Combining N-representability conditions on a budget: 9 electrons in 8 orbitals of H₃C···Cl···NH₂ with Cl 2.98 Å from C and 1.83 Å from N

The reacting complex H₃C···Cl···NH₂, with Cl 2.98 Å from C and 1.83 Å from N, in a straight line. Bond lengths in Å: C–H3, C–H4 1.08. We keep 9 electrons in 8 localized ROHF/def2-SVP orbitals of the doublet, and freeze the other 26. Filled in the mean field: 1 = σ(C–H3), 2 = σ(C–H4), 3 = σ(Cl–N), 4 = sp(N). Half filled: 5 = sp(C). Empty: 6 = σ*(Cl–N), 7 = σ*(C–H3), 8 = σ*(C–H4).

H = Σ h_pq E_pq + ½ Σ (pq|rs)(E_pq E_rs − δ_qr E_ps), where E_pq = a_p†a_q + b_p†b_q, and a and b annihilate up and down electrons. Our bounds are for this finite model, defined by these rounded integrals, with h_pq = h_qp, (pq|rs) = (qp|rs) = (rs|pq) and all others zero. Repulsion integrals under 10 were replaced by their mean field. All energies are in millihartree.
h11 = −3068, h22 = −3068, h33 = −2850, h44 = −2694, h55 = −2744, h66 = −2364, h77 = −2193, h88 = −2193, h12 = −146, h13 = 5, h14 = −1, h15 = −22, h17 = −258, h18 = −61, h23 = 5, h24 = −1, h25 = −22, h27 = −61, h28 = −258, h34 = −146, h35 = −1, h36 = 207, h45 = −3, h46 = 52, h56 = −29, h57 = 26, h58 = 26, h67 = −8, h68 = −8, h78 = 9
(11|11) = 698, (11|22) = 402, (11|33) = 131, (11|44) = 103, (11|55) = 458, (11|66) = 141, (11|77) = 632, (11|88) = 415, (22|22) = 698, (22|33) = 131, (22|44) = 103, (22|55) = 458, (22|66) = 142, (22|77) = 415, (22|88) = 631, (33|33) = 587, (33|44) = 456, (33|55) = 160, (33|66) = 536, (33|77) = 129, (33|88) = 129, (44|44) = 744, (44|55) = 121, (44|66) = 486, (44|77) = 102, (44|88) = 102, (55|55) = 576, (55|66) = 176, (55|77) = 458, (55|88) = 457, (66|66) = 541, (66|77) = 140, (66|88) = 140, (77|77) = 627, (77|88) = 425, (88|88) = 627
(12|12) = 15, (15|15) = 37, (17|17) = 148, (18|18) = 21, (25|25) = 37, (27|27) = 21, (28|28) = 148, (34|34) = 27, (36|36) = 156, (46|46) = 36, (56|56) = 10, (57|57) = 30, (58|58) = 30, (78|78) = 21
(11|12) = 18, (11|15) = −11, (11|27) = 31, (11|28) = 91, (11|35) = −16, (11|36) = 22, (11|56) = 39, (11|57) = 27, (11|58) = −30, (22|12) = 18, (22|17) = 91, (22|18) = 31, (22|25) = −10, (22|35) = −16, (22|36) = 22, (22|56) = 39, (22|57) = −30, (22|58) = 27, (33|34) = 26, (33|35) = 25, (33|36) = −33, (33|46) = −31, (33|56) = −33, (44|34) = 24, (44|35) = 30, (44|36) = −160, (44|56) = −38, (55|15) = 33, (55|17) = 100, (55|25) = 33, (55|28) = 100, (55|35) = −22, (55|36) = 31, (55|56) = 48, (55|78) = −17, (66|15) = 10, (66|17) = 11, (66|25) = 10, (66|28) = 11, (66|34) = 18, (66|35) = 23, (66|36) = −60, (66|46) = −22, (66|56) = −33, (77|12) = 11, (77|15) = −14, (77|27) = 22, (77|28) = 97, (77|35) = −15, (77|36) = 22, (77|56) = 39, (77|57) = 16, (77|58) = −23, (88|12) = 12, (88|17) = 97, (88|18) = 22, (88|25) = −14, (88|35) = −15, (88|36) = 22, (88|56) = 39, (88|57) = −23, (88|58) = 16
(12|18) = 14, (12|27) = 14, (12|78) = 13, (15|17) = 21, (15|25) = 15, (15|57) = 19, (17|28) = 39, (17|56) = 13, (17|57) = −19, (18|27) = 13, (18|78) = 17, (25|28) = 21, (25|58) = 19, (27|78) = 17, (28|56) = 13, (28|58) = −19, (34|36) = −10, (34|46) = −28, (35|36) = −16, (36|56) = 13

What is the best lower bound on the energy E of the lowest doublet that we can find, if the conditions that we add to P, Q and G may cost 6000 in all? The variational 2-RDM (two-electron reduced density matrix) lower bound, or bootstrap, is a semidefinite program. Its unknowns are the one- and two-body moments (expectation values), and it minimizes ⟨H⟩ under conditions that the true state meets. The moments that it finds, the minimizer, need not be those of any state. They can be taken real, and averaged over spin rotations. For an open shell, averaging over rotations makes the program smaller but the bound weaker. We start with the sum rules ⟨N⟩ = 9, ⟨E_pq N⟩ = 9⟨E_pq⟩ and ⟨S²⟩ = ¾, and with ⟨O†O⟩ ≥ 0 for every O that removes two electrons (the P condition), adds two (Q) or moves one (G).

For orbital 1, say, α1 = a1†a1, β1 = b1†b1, α1′ = 1 − α1, n1 = E11, m1 = 2 − n1, q1 = n1 − 1, S1 is its spin, and z1, s1 and d1 project on zero, single and double occupation. A configuration lists the number of electrons in each orbital. The upper bound comes from a truncated configuration-interaction (CI) trial state, here multireference CISD (up to two electrons moved from 22221000 or 22021200), at −15891.610. Its main configurations, with their weights rounded down, are 22221000 95.9%, 22021200 1.8%, 20221002 0.70%, 02221020 0.69%, 22201200 0.12%, 21221001 0.11%. We build several such states with the help of full CI, which is affordable here, and pick one with a small error. Full CI also guides the search, by showing how much is left to gain. Numbers are computed in floating point unless they are called proved. Proved bounds are rounded outwards. Unproved energies and gains can be off by 1 in their last digit, as we round them so that they add up. Working uses the printed numbers, an expectation value given without working uses the unrounded moments, and a 0 may be a small number rounded.

P, Q and G give −15897.313, which leaves a gap of 5.703. We show a few of the moments, rounded, in units of 10⁻⁴. We mostly pick ones that differ a lot from the trial state's, or that a test below depends on.
moment | meaning | trial state | minimizer
m1n6 | holes in σ(C–H3) times electrons in σ*(Cl–N) | 8 | 124
m2n6 | holes in σ(C–H4) times electrons in σ*(Cl–N) | 8 | 149
q5n6 | excess electrons in sp(C) times electrons in σ*(Cl–N) | −4 | 49
E65² | a pair from sp(C) to σ*(Cl–N) | −1 | −16
E82² | a pair from σ(C–H4) to σ*(C–H4) | −1671 | −1823
E51E75 | electrons from σ(C–H3) to sp(C) and from sp(C) to σ*(C–H3) | −457 | −825
E52E85 | electrons from σ(C–H4) to sp(C) and from sp(C) to σ*(C–H4) | −461 | −830
Against the trial state, the minimizer changes the terms of H that move no electrons by +8.03. Among the others, it saves most on moving a pair from σ(C–H4) to σ*(C–H4) (−2.25), then a pair from σ(C–H3) to σ*(C–H3) (−2.24), then an electron from σ(C–H3) to σ*(C–H3) (−1.50).

Erdahl's T1 condition is ⟨O†O + OO†⟩ ≥ 0 for any sum O of products of three annihilators. The three-body terms cancel. T2 is like T1, but for products of a creator followed by two annihilators. The negative eigenvalues of the whole T1 matrix, over spin orbitals, add up to −1169 in those units, with most weight on products of the orbitals 258 (10%), 157 (10%), 167 (7%) and 268 (6%). Those of T2 add up to −5221, led by 8†58 (3%), 2†25 (3%), 7†57 (3%) and 1†15 (3%).

To find the numbered tests, we scan thousands of simple inequalities at the minimizer, and pick a few that it breaks, favouring short ones with a large estimated gain.

(1) An orbital that is empty or doubly occupied acts as a spin ½ (Anderson's pseudospin), which adding a pair flips. W = ¼[(n5 − 1)(n6 − 1) − (E56² + E65²)] is a product of the pseudospins of sp(C) and σ*(Cl–N). It is ¼ or −¾ if neither is singly occupied, and otherwise 0. So W ≤ ¼(1 − s5).
⟨¼(1 − s5) − W⟩ = ⟨¼ + ¼ q5 − ¼ s5 − ¼ q5n6 + ½ E65²⟩ = 2500 + ¼(10) − ¼(9969) − ¼(49) + ½(−16) = −10, which is impossible. The trial state gives 6.1.

(2) This tests the amplitude for moving an electron from σ(C–H4) to σ*(C–H4) with the T1 operators u = a2b5a8, v = a2b2a5 and w = a5a8b8, writing (u,v) for ⟨u†v + vu†⟩.
(u,u) = ⟨α2β5α8 + α2′β5′α8′⟩ = ⟨¼ m2 + ¼ n8 − ¼ m2q5 − ¼ m2n8 + ¼ q5n8 − ⅓ S2·S5 + ⅓ S2·S8 − ⅓ S5·S8⟩ = ¼(218) + ¼(213) − ¼(−4) − ¼(419) + ¼(−11) − ⅓(−6) + ⅓(−3) − ⅓(3) = 1.25
(v,v) = ⟨α2β2α5 + α2′β2′α5′⟩ = ⟨½ − ½ m2 + ½ q5 + z2 − ½ m2q5⟩ = 5000 − ½(218) + ½(10) + 104 − ½(−4) = 5002
(w,w) = ⟨α5α8β8 + α5′α8′β8′⟩ = ⟨½ − ½ q5 − ½ n8 + d8 + ½ q5n8⟩ = 5000 − ½(10) − ½(213) + 104 + ½(−11) = 4987
(u,v) = ⟨a8†b5†b2a5⟩ = ⟨⅙ E82 + ⅙ E82q5 + ⅓ E52E85⟩ = ⅙(−4) + ⅙(−4) + ⅓(−830) = −278
(u,w) = ⟨−a5†b8†b5a2⟩ = ⟨−⅙ E82 − ⅙ E82q5 − ⅓ E52E85⟩ = −⅙(−4) − ⅙(−4) − ⅓(−830) = 278
(v,w) = ⟨a8†b8†b2a2⟩ = ⟨½ E82²⟩ = ½(−1823) = −911.5
For O = 20u + v − w, (O,O) = 400(1.25) + 5002 + 4987 + 40(−278) − 40(278) − 2(−911.5) = −9928, which is impossible. The trial state gives 3480. Mixing in 9928/13408 ≈ 74% of the trial state would repair it, so alone it can close at most that much of the gap.

(3) This tests the amplitude for moving an electron from σ(C–H3) to σ*(C–H3) with the T1 operators u = a1b5a7, v = a1b1a5 and w = a5a7b7.
(u,u) = ⟨α1β5α7 + α1′β5′α7′⟩ = ⟨¼ m1 + ¼ n7 − ¼ m1q5 − ¼ m1n7 + ¼ q5n7 − ⅓ S1·S5 + ⅓ S1·S7 − ⅓ S5·S7⟩ = ¼(217) + ¼(213) − ¼(−5) − ¼(418) + ¼(−11) − ⅓(−5) + ⅓(−3) − ⅓(3) ≈ 1.2
(v,v) = ⟨α1β1α5 + α1′β1′α5′⟩ = ⟨½ − ½ m1 + ½ q5 + z1 − ½ m1q5⟩ = 5000 − ½(217) + ½(10) + 104 − ½(−5) = 5003
(w,w) = ⟨α5α7β7 + α5′α7′β7′⟩ = ⟨½ − ½ q5 − ½ n7 + d7 + ½ q5n7⟩ = 5000 − ½(10) − ½(213) + 104 + ½(−11) = 4987
(u,v) = ⟨a7†b5†b1a5⟩ = ⟨⅙ E71 + ⅙ E71q5 + ⅓ E51E75⟩ = ⅙(−6) + ⅙(−5) + ⅓(−825) ≈ −277
(u,w) = ⟨−a5†b7†b5a1⟩ = ⟨−⅙ E71 − ⅙ E71q5 − ⅓ E51E75⟩ = −⅙(−6) − ⅙(−5) − ⅓(−825) ≈ 277
(v,w) = ⟨a7†b7†b1a1⟩ = ⟨½ E71²⟩ = ½(−1820) = −910
For O = 20u + v − w, (O,O) = 400(1.2) + 5003 + 4987 + 40(−277) − 40(277) − 2(−910) = −9870, which is impossible. The trial state gives 3513.

Braces limit O to some orbitals. Three sets in braces give the orbitals for each of O's three factors. Doublet or quartet limits O to that spin. We can ask that a few orbitals have a positive reduced density matrix, with only the electron numbers and spins that the other orbitals can complete. Its higher moments are new unknowns, shared with any other condition on those orbitals.
A condition's cost is its number of Lagrange multipliers: one for an equation or inequality, and r(r + 1)/2 for each spin block with r rows, which makes 6304 for P, Q and G. Its least eigenvalue is that of its matrix at the current minimizer, in the moments' units, with a row for each distinct product of operators. Its gain is the rise in the bound when we add it and solve again. A density matrix has a row for each allowed state. Higher moments are chosen to make the least eigenvalue as large as possible, even where kept conditions share them.
These are the candidates, each tried on its own. Some come from the tests. The others are of types drawn at random, with any orbitals picked from many choices for a large estimated gain, at this minimizer or at the one with another candidate added.
condition | cost | least eigenvalue | gain
(a) (2) alone | 1 | – | 0.306
(b) density matrix of {5,6} | 15 | −14 | 0.106
(c) density matrices of {1,5,7}, {2,5,6}, {3,5,6} and {5,6,8} | 420 | −4.6 | 1.320
(d) density matrix of {2,5,7,8} | 944 | −1.2 | 1.801
(e) doublet T2 on {1,7}†{5,8}{1,2,3,5,6,7} | 1081 | −56 | 0.586
(f) quartet T2 on {1,2,5,7,8} | 1275 | −25 | 2.095
(g) density matrices of {1,2,5,8} and {1,2,7,8} | 1888 | −1.2 | 2.823
(h) doublet T2 on {2,5,7,8}†{5,7,8}{1,2,5,7} | 3240 | −58 | 1.913

Do the gains add? We try some pairs.
conditions | cost | sum of their gains | gain together
(a) and (d) | 945 | 2.107 | 1.801
(b) and (e) | 1096 | 0.692 | 0.699
(b) and (f) | 1290 | 2.201 | 2.245
(b) and (g) | 1903 | 2.929 | 2.914
(c) and (d) | 1364 | 3.121 | 3.150
(c) and (f) | 1695 | 3.415 | 2.797
(c) and (h) | 3660 | 3.233 | 2.721
(d) and (e) | 2025 | 2.387 | 2.559
(e) and (g) | 2969 | 3.409 | 3.265
(e) and (h) | 4321 | 2.499 | 2.058
(f) and (g) | 3163 | 4.918 | 3.408
(g) and (h) | 5128 | 4.736 | 3.208
Of these pairs, (g) and (h) overlap most, by 1.528. (d) and (e) help each other most, by 0.172.

These are all the combinations that fit the budget and leave no room for another candidate.
conditions | cost | sum of their gains | gain together
(a), (b), (c), (d), (e), (f) and (g) | 5624 | 9.037 | 4.260
(a), (b), (c), (d), (e) and (h) | 5701 | 6.032 | 3.375
(a), (b), (c), (d), (f) and (h) | 5895 | 7.541 | 3.750
(a), (b), (c), (g) and (h) | 5564 | 6.468 | 3.917
(a), (b), (e), (f) and (h) | 5612 | 5.006 | 3.249
We keep (a), (b), (c), (d), (e), (f) and (g). Adding up the separate gains would have made the same choice.

The gap is now 1.443. What is still wrong with the minimizer?
moment | meaning | trial state | minimizer
m1n6 | holes in σ(C–H3) times electrons in σ*(Cl–N) | 8 | 137
n6n7 | electrons in σ*(Cl–N) times electrons in σ*(C–H3) | 8 | 127
E71² | a pair from σ(C–H3) to σ*(C–H3) | −1669 | −1730
E82² | a pair from σ(C–H4) to σ*(C–H4) | −1671 | −1717
E51n6 | an electron from σ(C–H3) to sp(C), times electrons in σ*(Cl–N) | −5 | −206
Against the trial state, the minimizer changes the terms of H that move no electrons by +3.46. Among the others, it saves most on moving a pair from σ(C–H3) to σ*(C–H3) (−0.91), then a pair from σ(C–H4) to σ*(C–H4) (−0.69), then a pair from σ(Cl–N) to σ*(Cl–N) (−0.61).

The negative eigenvalues of T1 add up to −556, led by 137 (15%), 556 (12%), 157 (7%) and 258 (6%). Those of T2 add up to −2424, led by 6†36 (4%), 6†17 (4%), 5†17 (3%) and 1†16 (3%).

(4) This tests the amplitude for moving an electron from σ(C–H3) to sp(C) with the T1 operators u = a5b5a6, v = a1b5a6 and w = b1a5a6.
(u,u) = ⟨α5β5α6 + α5′β5′α6′⟩ = ⟨½ − ½ q5 − ½ s5 + ½ q5n6⟩ = 13
(v,v) = ⟨α1β5α6 + α1′β5′α6′⟩ = ⟨¼ m1 + ¼ n6 − ¼ m1q5 − ¼ m1n6 + ¼ q5n6 − ⅓ S1·S5 + ⅓ S1·S6 − ⅓ S5·S6⟩ = 127
(w,w) = ⟨β1α5α6 + β1′α5′α6′⟩ = ⟨¼ m1 + ¼ n6 − ¼ m1q5 − ¼ m1n6 + ¼ q5n6 − ⅓ S1·S5 − ⅓ S1·S6 + ⅓ S5·S6⟩ = 126
(u,v) = ⟨−a5†a1 + a5†a1β5 + a5†a1α6⟩ = ⟨−½ E51 + ½ E51n5 + ⅙ E51n6 − ⅙ E61E56⟩ = −58
(u,w) = ⟨b5†b1 − b5†b1α5 − b5†b1α6⟩ = ⟨½ E51 − ½ E51n5 − ⅓ E51n6 − ⅙ E61E56⟩ = 59
(v,w) = ⟨−a1†b5†b1a5⟩ = ⟨⅔ S1·S5⟩ = −4
For O = 3u + v − w, (O,O) = 9(13) + 127 + 126 + 6(−58) − 6(59) − 2(−4) = −324, which is impossible. The trial state gives 285.

T2′ extends T2 by letting each of its two squares add its own single annihilators, on any of the same orbitals, to O.
Leaving out each addition in turn would lose 0.000, 0.000, 0.251, 0.143, 0.000, 0.177 and 0.533. So doublet T2 on {1,7}†{5,8}{1,2,3,5,6,7}, for one, could now be dropped. For comparison, P, Q and G would leave 1.671 with all of T1 at a cost of 15792, or 0.556 with all of T2′ at a cost of 164856.

For the member of the multiplet with Sz = S, which S₊ annihilates, instead of the average over rotations, P, Q and G alone would cost 18200 and leave an energy gap of 2.439.

For the conditions that we kept, the Lagrange multipliers write H as a constant plus terms with nonnegative expectation values (a sum-of-squares certificate, too long to print). Rounding them and the trial state, checking in exact arithmetic and rounding the result outwards proves −15893.054 ≤ E ≤ −15891.610.
Evaluating the certificate in the trial state shows where the remaining gap is, rounded so as to add up: 0.058 in P, 0.100 in Q, 0.933 in G, 0.154 in the density matrices of {1,5,7}, {2,5,6}, {3,5,6} and {5,6,8}, 0.050 in the density matrix of {2,5,7,8}, 0.052 in quartet T2 on {1,2,5,7,8} and 0.096 in the density matrices of {1,2,5,8} and {1,2,7,8}. The other conditions have under 0.001 each. Full CI gives −15892.061, so 0.451 of the gap is the trial state's own error.